Boundary terms in a cluster bound for the spinless t–V model on the star lattice at n = 1/2

Spinless fermions move on an infinite two-dimensional lattice with sites A, B, C, D, E and F in each cell. Each cell's bonds, with the far end's cell offset in brackets, are of two types:
  α (in triangles): A–B, A–C, B–C, D–E, D–F, E–F
  β (between triangles): A–D, E–B(1,0), F–C(0,1)
Each site has three bonds.

  H = Σ_bonds [−t T_ij + V q_i q_j],

with T_ij = c†_i c_j + h.c. and q_i = n_i − ½. Here t = 1 and V = 1. There are n = 1/2 fermions per site, or 3 per cell, and e is the ground-state energy per site.

Take the cluster A00 B00 C00 D00 E00 F00 A01 B01 C01, with sites numbered 1 to 9 in that order. Sites are named by position, so B10 is site B of cell (1,0). Which equalities between the means of equivalent operators raise its lower bound on e most, once the weights of H's own terms are optimized?

Bounds are rounded outwards (lower ones down, upper ones up). Gaps and percentages come from the printed numbers.

Averaging a ground state over the lattice's symmetries keeps its energy and gives equivalent terms equal means. All sites are equivalent. So if a cluster operator h has the same total coefficient, for each type of term, as one cell of H − μ Σ q_i, then 6e = ⟨h⟩, which is at least the lowest level λ of h over all sectors of particle number. Each bound has its own best μ, and a cluster's means refer to a mixture of the lowest states of h with the right density. The cluster has the bonds α 12 13 23 45 46 56 78 79 89, β 14 69. Equal weights give
  h = −(2/3)(T_12 + T_13 + T_23 + T_45 + T_46 + T_56 + T_78 + T_79 + T_89) − 1.5(T_14 + T_69) + (2/3)(q_1 q_2 + q_1 q_3 + q_2 q_3 + q_4 q_5 + q_4 q_6 + q_5 q_6 + q_7 q_8 + q_7 q_9 + q_8 q_9) + 1.5(q_1 q_4 + q_6 q_9) − μ[(2/3)(q_1 + q_2 + q_3 + q_4 + q_5 + q_6 + q_7 + q_8 + q_9)],
and e ≥ −1.0086 at μ ≈ 0.34. The largest sector has 126 states. Some of the means that should agree are (uncertified)
  T_12 0.240, T_13 0.240, T_23 0.928, T_45 0.345, T_46 0.142;
  q_1 q_2 −0.016, q_1 q_3 −0.016, q_2 q_3 −0.214, q_4 q_5 −0.048, q_4 q_6 −0.012;
  q_1 0.013, q_2 −0.036, q_3 −0.036, q_4 0.035, q_5 0.049.
The optimized weights, at μ = 0.25, round to
  h = −2.54(T_12 + T_13 + T_79 + T_89)/4 − 0.45(T_23 + T_78)/2 − 1.59(T_45 + T_56)/2 − 1.42 T_46 − 3(T_14 + T_69)/2 + 2.68(q_1 q_2 + q_1 q_3 + q_7 q_9 + q_8 q_9)/4 + 0.02(q_2 q_3 + q_7 q_8)/2 + 1.62(q_4 q_5 + q_5 q_6)/2 + 1.68 q_4 q_6 + 3(q_1 q_4 + q_6 q_9)/2 + 0.06(q_1 + q_9)/2 − 0.84(q_2 + q_3 + q_7 + q_8)/4 − 0.32(q_4 + q_6)/2 − 0.4 q_5.
With 0, 1, 2, … fermions the lowest levels are about 3.00, −1.67, −4.11, −5.321, −5.329, −5.328, −5.316, −5.12, −2.65, 1.50. The proved minimum gives e ≥ −5.3288/6 ≥ −0.8882. A separate certificate, not shown, has less rounded coefficients, and its own minimum over all particle numbers gives −0.8877.

Upper bounds come from trial states. Uncorrelated sites, filled at random, have energy 0. A Hartree–Fock state with about equal densities on all sites gives e ≤ −0.8371. Separate strips holding 17/18 of the bonds, in matrix-product states of bond dimension 50, give e ≤ −0.8123. A gap is the distance from a lower bound to −0.8371, relative to the energy 0.8371 gained over the uncorrelated sites.

If operators O₁ and O₂ are equivalent in the lattice, a multiple of O₁ − O₂ may be added to h, and the best one forces ⟨O₁⟩ = ⟨O₂⟩. Below, operators are averaged over the permutations generated by (1 9)(2 8)(3 7)(4 6). For the five types of operator whose means disagree most, among simple ones on up to three orbitals, imposing just the most violated relation gives
  T_36 − T_25, with mean 0.093: e ≥ −0.8875;
  T_26 − T_35, with mean 0.091: e ≥ −0.8875;
  q_3 T_26 − q_2 T_35, with mean 0.067: e ≥ −0.8877;
  q_2 T_36 − q_3 T_25, with mean 0.067: e ≥ −0.8877;
  T_24 − T_15, with mean 0.061: e ≥ −0.8867.
Each step below makes such trials and keeps the best, reoptimizing all coefficients. An arrow is a translation, and ~ another symmetry.
step | O₁ | O₂ | their sites | ⟨O₁⟩, ⟨O₂⟩ before | both after | lower bound | its rise as a share of the starting gap
1 | T_24 | T_15 | B00 D00 ~ A00 E00 | −0.051, −0.112 | −0.078 | −0.8867 | 2.0%
2 | T_26 | T_35 | B00 F00 ~ C00 E00 | −0.096, −0.305 | −0.029 | −0.8858 | 1.8%
3 | T_36 | T_25 | C00 F00 ~ B00 E00 | −0.111, −0.225 | −0.095 | −0.8850 | 1.6%
4 | T_34 | T_16 | C00 D00 ~ A00 F00 | −0.032, −0.085 | −0.079 | −0.8826 | 4.7%
5 | q_3 T_45 | q_2 T_46 | C00 D00 E00 ~ B00 D00 F00 | 0.037, −0.012 | 0.003 | −0.8817 | 1.8%
6 | q_5 T_46 | q_1 T_23 | E00 D00 F00 ~ A00 B00 C00 | −0.044, −0.075 | −0.058 | −0.8801 | 3.2%
7 | q_2 T_15 | q_3 T_16 | B00 A00 E00 ~ C00 A00 F00 | 0.047, 0.015 | 0.021 | −0.8796 | 1.0%
8 | T_24 | T_16 | B00 D00 ~ A00 F00 | −0.057, −0.085 | −0.073 | −0.8790 | 1.2%
9 | q_2 q_3 q_5 | q_2 q_5 q_6 | B00 C00 E00 ~ B00 E00 F00 | 0.021, −0.001 | 0.007 | −0.8785 | 1.0%
10 | q_3 T_56 | q_5 T_23 | C00 E00 F00 ~ E00 B00 C00 | −0.005, −0.051 | −0.028 | −0.8782 | 0.6%
11 | q_3 q_6 | q_2 q_5 | C00 F00 ~ B00 E00 | −0.002, −0.027 | −0.003 | −0.8780 | 0.4%
12 | q_3 T_15 | q_4 T_68 | C00 A00 E00 ~ D00 F00 B01 | 0.042, 0.020 | 0.021 | −0.8777 | 0.6%

At step 4 the largest mismatch, 0.093 between q_3 T_26 and q_2 T_35, would have gained 0.0009, against 0.0024 for the one kept.

Optimizing the weights of H's terms imposes 12 relations and gives −0.8877. Whole families add to that:
family | more relations | lower bound | share of that gap closed
+ q_k T_ij | 44 | −0.8758 | 24%
+ T_ij | 5 | −0.8824 | 10%
+ q_k q_i q_j | 14 | −0.8866 | 2.2%
+ q_i q_j | 5 | −0.8868 | 1.8%
+ the families on up to two orbitals together | 10 | −0.8806 | 14%
+ the families on up to three orbitals together | 68 | −0.8752 | 25%
The single families' largest mismatches at the optimized weights are q_3 T_26 0.021 against q_2 T_35 −0.046; T_36 −0.063 against T_25 −0.156; q_2 q_3 q_6 0.007 against q_2 q_3 q_5 −0.005; q_3 q_6 −0.0002 against q_2 q_5 −0.047.
The last row took 3 s from a warm start, and the twelve chosen relations reach 80% of its gain over their starting point.

The gap 0.0381 of the best bound splits among the terms of H by the difference of their uncertified means:
term | coefficient per site | mean in the bound | in the best trial state | part of the gap
T_ij on α bonds | −1 | 0.397 | 0.409 | −0.012
q_i q_j on α bonds | 1 | −0.059 | −0.042 | 0.017
T_ij on β bonds | −0.5 | 0.699 | 0.664 | 0.018
q_i q_j on β bonds | 0.5 | −0.140 | −0.110 | 0.015

Result: −0.8752 ≤ e ≤ −0.8371, a gap of 4.6%. The lower bound comes from adding the families on up to three orbitals together, by a separate certificate that is not shown.